Ising model on the Cairo pentagonal lattice: how to share the energy among clusters

The infinite Cairo pentagonal lattice has sites (0,0), (4,4) of type A and (1,−3), (−3,−1), (3,1), (−1,3) of type B, repeated with periods (8,0) and (0,8), with metric R² = x² + y². Each site has a spin σ = ±1, and H = Σ J σᵢσⱼ, counting each pair once, with couplings labelled by symmetry class.

class | R² | example | pairs per site
1 | 8 | (5,−1) to (3,1), B–B | 1/3
2 | 10 | (0,0) to (3,1), A–B | 4/3
4 | 26 | (0,0) to (1,5), A–B | 4/3

Bound the ground-state energy per site, E₀, for (J₁, J₂, J₄) = (1, −1, 1), (4, 2, −1) and (6, 4, 1).

With spatial averages C = ⟨σᵢσⱼ⟩, the energy per site is E = (1/3)J₁C₁ + (4/3)J₂C₂ + (4/3)J₄C₄. If a cluster's energy ε averages to E over its symmetry images, then E₀ ≥ min ε. Equal shares divide each coefficient by the number of such terms in the cluster. Optimized shares, from a linear program, move weight between terms that are congruent under the lattice's symmetries. Consistent marginals also allow differences of congruent products that are not in H, which average to zero too. Every bound is checked exactly on all states. The clusters need not be nested, and a site's letter also stands for its value.

sites | cluster | terms in C₁, C₂, C₄ | states up to symmetry
4 | a (5,−1), b (0,0), c (3,1), d (4,4) | 1, 2, 2 | 12
6 | a (4,−4), b (5,−1), c (0,0), d (8,0), e (3,1), f (4,4) | 1, 4, 4 | 24
8 | a (4,−4), b (1,−3), c (5,−1), d (0,0), e (8,0), f (3,1), g (7,3), k (4,4) | 1, 8, 4 | 84
10 | a (−1,−5), b (4,−4), c (1,−3), d (5,−1), e (0,0), f (8,0), g (3,1), k (7,3), l (4,4), m (9,5) | 3, 8, 8 | 312
12 | a (7,−5), b (4,−4), c (1,−3), d (9,−3), e (5,−1), f (0,0), g (8,0), k (3,1), l (−1,3), m (7,3), o (4,4), p (1,5) | 3, 12, 8 | 1104

The 6-site cluster can be checked by hand. The table below lists its states up to symmetry and a flip of all spins, with their sums of the terms in C₁, C₂, C₄, and their energies.
For (1, −1, 1), equal shares for (C₁, C₂, C₄) are (1/3, −1/3, 1/3), which gives ε₁ ≥ −3. Adding −(1/3)(ac + df) + (1/3)(ad + cf), which averages to 0, gives ε₁′ ≥ −5/3.
For (4, 2, −1), equal shares are (4/3, 2/3, −1/3), which gives ε₂ ≥ −16/3. Adding −(1/2)(ac + df) + (1/2)(ad + cf), which averages to 0, gives ε₂′ ≥ −10/3.
For (6, 4, 1), equal shares are (2, 4/3, 1/3), which gives ε₃ ≥ −6. Adding −(1/3)(ac + df) + (1/3)(ad + cf), which averages to 0, gives ε₃′ ≥ −14/3.

abcdef | sums of its terms | 3ε₁ | 3ε₁′ | 3ε₂ | 3ε₂′ | 3ε₃ | 3ε₃′
++++++ | 1, 4, 4 | 1 | 1 | 8 | 8 | 26 | 26
+++++− | 1, 2, 2 | 1 | 1 | 6 | 6 | 16 | 16
++++−+ | −1, 0, 0 | −1 | −1 | −4 | −4 | −6 | −6
++++−− | −1, 2, −2 | −5 | −5 | 2 | 2 | 0 | 0
+++−+− | 1, 0, 0 | 1 | −3 | 4 | −2 | 6 | 2
+++−−+ | −1, −2, 2 | 3 | 3 | −10 | −10 | −12 | −12
+++−−− | −1, 0, 0 | −1 | −5 | −4 | −10 | −6 | −10
++−++− | 1, 0, 0 | 1 | 5 | 4 | 10 | 6 | 10
++−+−− | −1, 4, −4 | −9 | −5 | 8 | 14 | 6 | 10
++−−++ | 1, 0, 0 | 1 | 1 | 4 | 4 | 6 | 6
++−−+− | 1, −2, −2 | 1 | 1 | 2 | 2 | −4 | −4
++−−−+ | −1, 0, 0 | −1 | −1 | −4 | −4 | −6 | −6
+−++−+ | 1, −4, −4 | 1 | 1 | 0 | 0 | −14 | −14
+−−++− | −1, −4, 4 | 7 | 11 | −16 | −10 | −18 | −14

For (1, −1, 1), take σ = −1 only at (1,−3), (−3,−1), (5,−1), (0,0), (−1,3), (−4,4), with periods (8,8), (8,−8) (12-site cell). Its moments (C₁, C₂, C₄) are (−1, 1/2, −1/2), so E₀ ≤ −5/3. The table gives a lowest state of each cluster under equal shares, and its lower bounds. Gaps, in brackets, are relative to the ordering energy (a uniformly random configuration’s energy minus this one’s), 5/3. An entry “same” repeats the bound to its left.

sites | lowest state | equal | optimized | marginals
4 | +−−− | −3 (80%) | same | same
6 | ++−+−− | −3 (80%) | same | −5/3
8 | +++−+−+− | −7/3 (40%) | −17/9 (13%) | −5/3
10 | ++−+−+−++− | −5/3 | same | same
12 | +++−++−−+−−− | −17/9 (13%) | −5/3 | same

So E₀ = −5/3. On 8 sites equal shares pick +++−+−+−, which, averaged over the cluster's symmetries, gives ⟨ac⟩ = 1 but ⟨ab⟩ = 0, although these are congruent. On 6 sites optimized shares still allow ++−+−−, which gives ⟨ad⟩ = 1 but ⟨ac⟩ = −1.

For (4, 2, −1), take σ = −1 only at (1,−3), (5,−1), (0,0), (−5,1), (4,4), (1,5), with periods (8,8), (8,−8) (12-site cell). Its moments are (−1, −1/2, 1/2), so E₀ ≤ −10/3. Gaps, in brackets, are relative to the ordering energy, 10/3.

sites | lowest state | equal | optimized | marginals
4 | ++−+ | −16/3 (60%) | same | same
6 | +−−++− | −16/3 (60%) | same | −10/3
8 | ++−−+++− | −4 (20%) | −10/3 | same
10 | ++−+++−−++ | −10/3 | same | same
12 | +−+−+−+−+−+− | −34/9 (13%) | −10/3 | same

So E₀ = −10/3.

For (6, 4, 1), take σ = +1 on type A and σ = −1 on type B. Its moments are (1, −1, −1), so E₀ ≤ −14/3. Gaps, in brackets, are relative to the ordering energy, 14/3.

sites | lowest state | equal | optimized | marginals
4 | ++−+ | −6 (29%) | same | same
6 | +−−++− | −6 (29%) | same | −14/3
8 | +−+++−−+ | −14/3 | same | same
10 | ++−−++−−++ | −6 (29%) | −14/3 | same
12 | ++−−−++−+−+− | −44/9 (4.8%) | −14/3 | same

So E₀ = −14/3. On 10 sites equal shares pick ++−−++−−++, which gives ⟨bg⟩ = −1 but ⟨ab⟩ = 1.

The linear programs for the two largest clusters took 0.1 s on 10 sites and 0.4 s on 12 sites.